10 repelling beads joined by 10 springs

Classical beads a to j move in three dimensions. Each of the springs ab, bc, bi, cd, de, ef, fg, fj, gh, hi has the energy r²/2, and each of the 45 pairs of beads adds 1/r², r being their distance. Springs can cross. Enclose the lowest energy E₀.

Bounds are rounded outwards (lower ones down, upper ones up), the best c down, and energies in other dimensions up. Gaps come from the printed bounds.

For any w > 0, 1/r² ≥ m(w) − wr²/2 with m = √(2w), and equality at w = 2/r⁴. Giving each pair a weight w leaves Σ m(w) plus a quadratic form in the positions, with the matrix Ω = L − L(w), where L is the springs' graph Laplacian and L(w) that of the weights. So Ω ⪰ 0 proves E₀ ≥ Σ m(w).

Equal weights. The degrees are 1, 3, 2, 2, 2, 3, 2, 2, 2, 1, and det(λ − L) = λ(λ − 2)(λ² − 4λ + 2)(λ³ − 6λ² + 8λ − 2)(λ³ − 8λ² + 18λ − 10). Its lowest nonzero root, 0.32487, must cover the eigenvalue 10w of L(w), so w = 0.03248 (rounded down) and E₀ ≥ 11.46.

Paths. There are 10, 12, 12, 8, 2, 1 pairs at graph distances D = 1, 2, 3, 4, 5, 6. Try w = c/D⁴. By Cauchy–Schwarz a pair's r² is at most D times the sum of r² along a shortest path, so it loads each spring there by c/D³, shared equally among such paths. The loads, divided by c, are
bc bi ef fg: 1 + 3/8 + 4/27 + 3/64 + 1/125 + (1/2)/216 = 1.5803
cd de gh hi: 1 + 2/8 + 4/27 + 4/64 + 1/125 + (1/2)/216 = 1.471
ab fj: 1 + 2/8 + 2/27 + 2/64 + 1/125 + 1/216 = 1.368
Loads up to 1 keep Ω ⪰ 0, so c ≈ 0.6328. The unrounded c gives m ≈ 1.1250, 0.2812, 0.1250, 0.0703, 0.0450, 0.0312 and E₀ ≥ 16.80. Testing Ω directly allows c = 0.7172, for 17.89.

Free weights. E is convex in the Gram matrix of the beads, so its minimum in 9 dimensions is easy to find, and its unrounded distances give the best w, here rounded down.
pairs | D | r | w | m
ab fj | 1 | 1.300 | 0.699 | 1.1824
bc bi ef fg | 1 | 1.388 | 0.539 | 1.0383
cd de gh hi | 1 | 1.340 | 0.619 | 1.1127
ac ai ej gj | 2 | 2.367 | 0.0637 | 0.3569
bd bh df fh | 2 | 2.596 | 0.044 | 0.2966
ce gi | 2 | 2.505 | 0.0508 | 0.3187
ci eg | 2 | 2.319 | 0.0691 | 0.3718
ad ah dj hj | 3 | 3.698 | 0.0106 | 0.1456
be bg cf fi | 3 | 3.467 | 0.0138 | 0.1661
ch dg di eh | 3 | 3.064 | 0.0226 | 0.2126
ae ag cj ij | 4 | 4.713 | 0.00405 | 0.0900
bf | 4 | 4.030 | 0.00758 | 0.1231
cg ei | 4 | 3.413 | 0.0147 | 0.1715
dh | 4 | 3.274 | 0.0174 | 0.1865
af bj | 5 | 5.330 | 0.00247 | 0.0703
aj | 6 | 6.631 | 0.00103 | 0.0454
Ω has the diagonal 0.141, 1.097, 0.603, 0.59, 0.603, 1.097, 0.603, 0.59, 0.603, 0.141, and exact elimination finds only the positive pivots 0.141, 0.454, 0.342, 0.245, 0.172, 0.224, 0.325, 0.01, 0.0007. So E₀ ≥ 18.259. Weights of 14 digits (0.01 s) give 18.271660, and with the best of 150 descents in 3D,
18.271660 ≤ E₀ ≤ 18.271661.

Relative to the upper bound, the gap is 37% with equal weights, 8.1% with paths, 2.1% with the best c and under 0.0001% with free weights. The relaxed optimum spans 2 dimensions (numerically), with Σx² = 36.4, 10.7 along its principal axes. In a ground state the form ½ Σ Ω_ij x_i·x_j of the 14-digit weights can't exceed their gap, 1×10⁻⁶. Past its lowest 3, the eigenvalues of that Ω exceed 0.070, so the squared distances from a plane sum to at most 3×10⁻⁵. In 1D the best found is 35.596.